Bazley's bounds for two electrons on a sphere, with screened Coulomb repulsion

Two electrons on the surface of a sphere in ℝ³ have H = −½(∇₁² + ∇₂²) + V, with V = 10/(r + r³) along the chord r, for unit radius. E is the lowest level of symmetry ³P°, whose states are functions of r times z₁ − z₂.

Bounds are rounded outwards (lower ones down, upper ones up). Gaps and other percentages come from the printed numbers.

Write the state as f(r) times the free state with orbital momenta 0 and 1. On f, H = 1 + K + V, and means ⟨…⟩ have the weight r³ on [0, 2]. Here Krᵏ = ¼k(k + 4) rᵏ − k(k + 2) rᵏ⁻², so Kr² = −8 + 3r² and Kr⁴ = −24r² + 8r⁴. ⟨Krᵏ⟩ = 0 and ⟨r⟩ = 8/5 give ⟨r²⟩ = 8/3, ⟨r³⟩ = 32/7, ⟨r⁴⟩ = 8, ⟨r⁵⟩ = 128/9, ⟨r⁶⟩ = 128/5, ⟨r⁷⟩ = 512/11, ⟨r⁸⟩ = 256/3, ⟨r⁹⟩ = 2048/13 and ⟨r¹¹⟩ = 8192/15.

K has eigenfunctions f₀ = 1, f₁ = 1 − (3/8)r² and f₂ = 1 − r² + (5/24)r⁴, at 0, 3 and 8, and ⟨f₁²⟩ = ⟨1 − (3/4)r² + (9/64)r⁴⟩ = 1 − 2 + 9/8 = 1/8 and ⟨f₂²⟩ = ⟨1 − 2r² + (17/12)r⁴ − (5/12)r⁶ + (25/576)r⁸⟩ = 1 − 16/3 + 34/3 − 32/3 + 100/27 = 1/27. If P projects on the first n, Schwarz's inequality gives Bazley's V ≥ P(PV⁻¹P)⁻¹P. K plus this smaller operator is an n × n matrix with all other levels untouched, so its levels are lower bounds. V⁻¹ = (r + r³)/10 needs
⟨f₀|r + r³|f₀⟩ = ⟨r + r³⟩ = 8/5 + 32/7 = 216/35
⟨f₀|r + r³|f₁⟩ = ⟨r + (5/8)r³ − (3/8)r⁵⟩ = 8/5 + 20/7 − 16/3 = −92/105
⟨f₁|r + r³|f₁⟩ = ⟨r + (1/4)r³ − (39/64)r⁵ + (9/64)r⁷⟩ = 8/5 + 8/7 − 26/3 + 72/11 = 718/1155
⟨f₀|r + r³|f₂⟩ = ⟨r − (19/24)r⁵ + (5/24)r⁷⟩ = 8/5 − 304/27 + 320/33 = 56/1485
⟨f₁|r + r³|f₂⟩ = ⟨r − (3/8)r³ − (19/24)r⁵ + (97/192)r⁷ − (5/64)r⁹⟩ = 8/5 − 12/7 − 304/27 + 776/33 − 160/13 = −22444/135135
⟨f₂|r + r³|f₂⟩ = ⟨r − r³ − (7/12)r⁵ + r⁷ − (215/576)r⁹ + (25/576)r¹¹⟩ = 24056/135135.
Normalized, V⁻¹ ≈ [[0.6171, −0.2478, 0.01959], [−0.2478, 0.4973, −0.2441], [0.01959, −0.2441, 0.4806]], which is inverted before rounding.
n = 1 gives the level 10/(216/35) ≈ 1.620 < 3, so E − 1 ≥ 1.620.
For n = 2, inverting and adding K gives [[2.0257, 1.0095], [1.0095, 5.5138]], with lowest eigenvalue 3.76975 − √(1.74405² + 1.0095²) ≈ 1.755 < 8, so E − 1 ≥ 1.754.
For n = 3, inverting and adding K gives [[2.1515, 1.3708, 0.6085], [1.3708, 6.5518, 1.7479], [0.6085, 1.7479, 10.9434]], with lowest eigenvalue 1.758 < 15, so E − 1 ≥ 1.758.

Rayleigh–Ritz in the same functions gives upper bounds. Here are the bounds on E − 1, with gaps relative to V's shift of this level, about 1.76.
n | lower | upper | gap
1 | 1.620 | 2.233 | 35%
2 | 1.7546 | 1.7610 | 0.36%
4 | 1.75838 | 1.75850 | 0.0068%
8 | 1.758444 | 1.758459 | 0.00085%
16 | 1.7584536 | 1.7584555 | 0.00011%
32 | 1.75845499 | 1.75845519 | 1.1×10⁻⁵%
The last step divides the gap by 0.00011/(1.1×10⁻⁵) ≈ 10 ≈ 2^3.3, and 92% of the rest is the lower bound's, measured from the middle of the final enclosure. Even functions miss the cusp f′(0)/f(0) = 10/3. Inner projections and Rayleigh–Ritz on 8 powers of r, odd ones included (40 ms), give 1.7584551731 ≤ E − 1 ≤ 1.7584551745. Altogether 2.7584551731 ≤ E ≤ 2.7584551745.